Ground-state phase diagram of the Ising model on the breathing kagome lattice

The infinite breathing kagome lattice has sites (0,0), (2,0), (0,2), repeated with periods (5,0) and (0,5), with metric R² = x² + xy + y². Each site has a spin σ = ±1, and H = Σ J σᵢσⱼ, counting each pair once, with couplings labelled by symmetry class.

class | R² | example | pairs per site
1 | 4 | (0,0) to (2,0) | 1
2 | 9 | (−3,0) to (0,0) | 1
3 | 19 | (−3,0) to (0,2) | 2
4′ | 25 | (0,2) to (5,2) | 1

Bound the ground-state energy per site, E₀, for all real J₁, J₂, J₃ and J₄′.

With spatial averages C = ⟨σᵢσⱼ⟩, the energy per site is E = J₁C₁ + J₂C₂ + 2J₃C₃ + J₄′C₄′. An inequality that holds in every state of a small cluster can be averaged over all the cluster's symmetry images. That makes it a linear constraint on these moments in any configuration, periodic or not. Below, a, b, c, … are the values on a cluster's sites, in order, and brackets give the classes of their pairs.

On the triangle a (−3,0), b (0,0), c (0,2) [bc in class 1; ab in 2; ac in 3], ⟨(a−b+c)²⟩ = 3 − 2C₁ − 2C₂ + 2C₃ ≥ 1, as the sum is odd, so L₁ = 1 − C₁ − C₂ + C₃ ≥ 0.
On the triangle a (0,0), b (−5,2), c (0,2) [ac in 1; ab in 3; bc in 4′], (b+c−a)² ≥ 1 gives L₂ = 1 − C₁ − C₃ + C₄′ ≥ 0.
On the sites of L₂, (a+b−c)² ≥ 1 gives L₃ = 1 − C₁ + C₃ − C₄′ ≥ 0.
On the sites of L₁, (a+b−c)² ≥ 1 gives L₄ = 1 − C₁ + C₂ − C₃ ≥ 0.
On (2,0), (5,0), (0,5) [ab in 2; ac in 3; bc in 4′], (b+c−a)² ≥ 1 gives L₅ = 1 − C₂ − C₃ + C₄′ ≥ 0.
On the sites of L₅, (a−b+c)² ≥ 1 gives L₆ = 1 − C₂ + C₃ − C₄′ ≥ 0.
On (5,0), (0,2), (2,5) [all pairs in class 3], (a+b+c)² ≥ 1 gives L₇ = 1 + 3C₃ ≥ 0.
On the sites of L₅, (a+b−c)² ≥ 1 gives L₈ = 1 + C₂ − C₃ − C₄′ ≥ 0.
On the sites of L₅, (a+b+c)² ≥ 1 gives L₉ = 1 + C₂ + C₃ + C₄′ ≥ 0.
On (0,−3), (−3,0), (0,0) [all pairs in class 2], (a+b+c)² ≥ 1 gives L₁₀ = 1 + 3C₂ ≥ 0.
On the sites of L₁, (b+c−a)² ≥ 1 gives L₁₁ = 1 + C₁ − C₂ − C₃ ≥ 0.
On the sites of L₂, (a−b+c)² ≥ 1 gives L₁₂ = 1 + C₁ − C₃ − C₄′ ≥ 0.
On the sites of L₂, (a+b+c)² ≥ 1 gives L₁₃ = 1 + C₁ + C₃ + C₄′ ≥ 0.
On (0,0), (2,0), (0,2) [all pairs in class 1], (a+b+c)² ≥ 1 gives L₁₄ = 1 + 3C₁ ≥ 0.
On a (2,0), b (5,0), c (0,2), d (5,2), e (0,5) [ac, bd in 1; ab, ce in 2; ad, ae, bc, de in 3; be, cd in 4′], ⟨(a−b−c+d+e)²⟩ = 5 − 4C₁ − 4C₂ + 8C₃ − 4C₄′ ≥ 1, so L₁₅ = 1 − C₁ − C₂ + 2C₃ − C₄′ ≥ 0.
On the sites of L₁₅, ⟨(a+b+c+d+e)²⟩ = 5 + 4C₁ + 4C₂ + 8C₃ + 4C₄′ ≥ 1, so L₁₆ = 1 + C₁ + C₂ + 2C₃ + C₄′ ≥ 0.

These enclose a polytope with 12 vertices. As E is linear, its least value at a vertex bounds E₀ from below.

vertex | k with Lₖ = 0 | C₁ | C₂ | C₃ | C₄′ | E
I | 1, 2, 3, 4, 5, 6, 8, 11, 12, 15 | 1 | 1 | 1 | 1 | J₁ + J₂ + 2J₃ + J₄′
II | 3, 6, 7, 8, 10, 12, 14, 15 | −1/3 | −1/3 | −1/3 | 1 | (3J₄′ − J₁ − J₂ − 2J₃)/3
III | 1, 2, 3, 4, 7, 9, 10, 15 | 1 | −1/3 | −1/3 | −1/3 | (3J₁ − J₂ − 2J₃ − J₄′)/3
IV | 1, 5, 6, 7, 11, 13, 14, 15 | −1/3 | 1 | −1/3 | −1/3 | (3J₂ − J₁ − 2J₃ − J₄′)/3
V | 7, 10, 14, 16 | −1/3 | −1/3 | −1/3 | 1/3 | (J₄′ − J₁ − J₂ − 2J₃)/3
VI | 2, 4, 5, 8, 10, 11, 12, 14 | −1/3 | −1/3 | 1 | −1/3 | (6J₃ − J₁ − J₂ − J₄′)/3
VII | 1, 2, 5, 7, 9, 13, 16 | 1/3 | 1/3 | −1/3 | −1 | (J₁ + J₂ − 2J₃ − 3J₄′)/3
VIII | 7, 9, 10, 16 | 1/3 | −1/3 | −1/3 | −1/3 | (J₁ − J₂ − 2J₃ − J₄′)/3
IX | 7, 13, 14, 16 | −1/3 | 1/3 | −1/3 | −1/3 | (J₂ − J₁ − 2J₃ − J₄′)/3
X | 2, 5, 9, 10, 13, 14, 16 | −1/3 | −1/3 | 1/3 | −1 | (2J₃ − J₁ − J₂ − 3J₄′)/3
XI | 3, 4, 8, 10 | 5/9 | −1/3 | 1/9 | 5/9 | (5J₁ − 3J₂ + 2J₃ + 5J₄′)/9
XII | 6, 11, 12, 14 | −1/3 | 5/9 | 1/9 | 5/9 | (5J₂ + 2J₃ + 5J₄′ − 3J₁)/9

Periodic structures realize these:
I: σ = +1 everywhere.
II: σ = +1 only where y ≡ 2 mod 5 (3-site cell).
III: σ = −1 only where y ≡ 0 mod 2 (6-site cell).
IV: σ = −1 only where y ≡ 0, 7 mod 10 (6-site cell).
V: σ = −1 only where 2x + y ≡ 0, 4, 9 mod 10 (6-site cell).
VI: σ = +1 only where x − y ≡ 0, 7, 8 mod 15 (9-site cell).
VII: σ = −1 only at (5,−3), (0,0), (2,0), (0,2), (−3,5), (0,5), with periods (10,0), (0,10) (12-site cell).
VIII: σ = −1 only where x − y ≡ 0, 2, 5, 7, 13, 18 mod 20 (12-site cell).
IX: σ = −1 only where x − y ≡ 0, 3, 5, 8, 12, 17 mod 20 (12-site cell).
X: σ = −1 only at (5,−3), (−3,0), (0,0), (5,0), (0,2), (2,5), with periods (10,0), (0,10) (12-site cell).
XI: σ = −1 only where x − y ≡ 0, 2, 3, 7, 8, 10, 12, 20, 28 mod 30 (18-site cell).
XII: σ = −1 only where x − y ≡ 0, 2, 3, 7, 8, 10, 13, 20, 27 mod 30 (18-site cell).

As all 12 are realized, the bound is always exact. A realized vertex is a ground state wherever no adjacent vertex (in brackets) is lower, for example:
X: 2J₁ + J₄′ ≥ 2J₃ (III), 2J₂ + J₄′ ≥ 2J₃ (IV), J₄′ ≥ J₃ (V), 2J₃ + J₄′ ≥ 0 (VI), J₁ + J₂ ≥ 2J₃ (VII), J₁ + J₄′ ≥ 2J₃ (VIII), J₂ + J₄′ ≥ 2J₃ (IX).
XI: J₁ + 3J₂ + 4J₃ + J₄′ ≥ 0 (I), J₄′ ≥ 2J₁ + 2J₃ (II), J₁ ≥ 2J₃ + 2J₄′ (III), 2J₃ ≥ J₁ + J₄′ (VI).
XII: 3J₁ + J₂ + 4J₃ + J₄′ ≥ 0 (I), J₄′ ≥ 2J₂ + 2J₃ (II), J₂ ≥ 2J₃ + 2J₄′ (IV), 2J₃ ≥ J₂ + J₄′ (VI).

The last table starts from the box in which each moment has its own range, and admits the Lₖ by cluster size. It counts the region's vertices and those that a structure realizes. The searches whose results were kept took 0.3 s.

inequalities | vertices | realized | relative volume
none | 16 | 1 | 16.9
up to 3 sites | 11 | 9 | 1.09
up to 5 sites | 12 | 12 | 1.00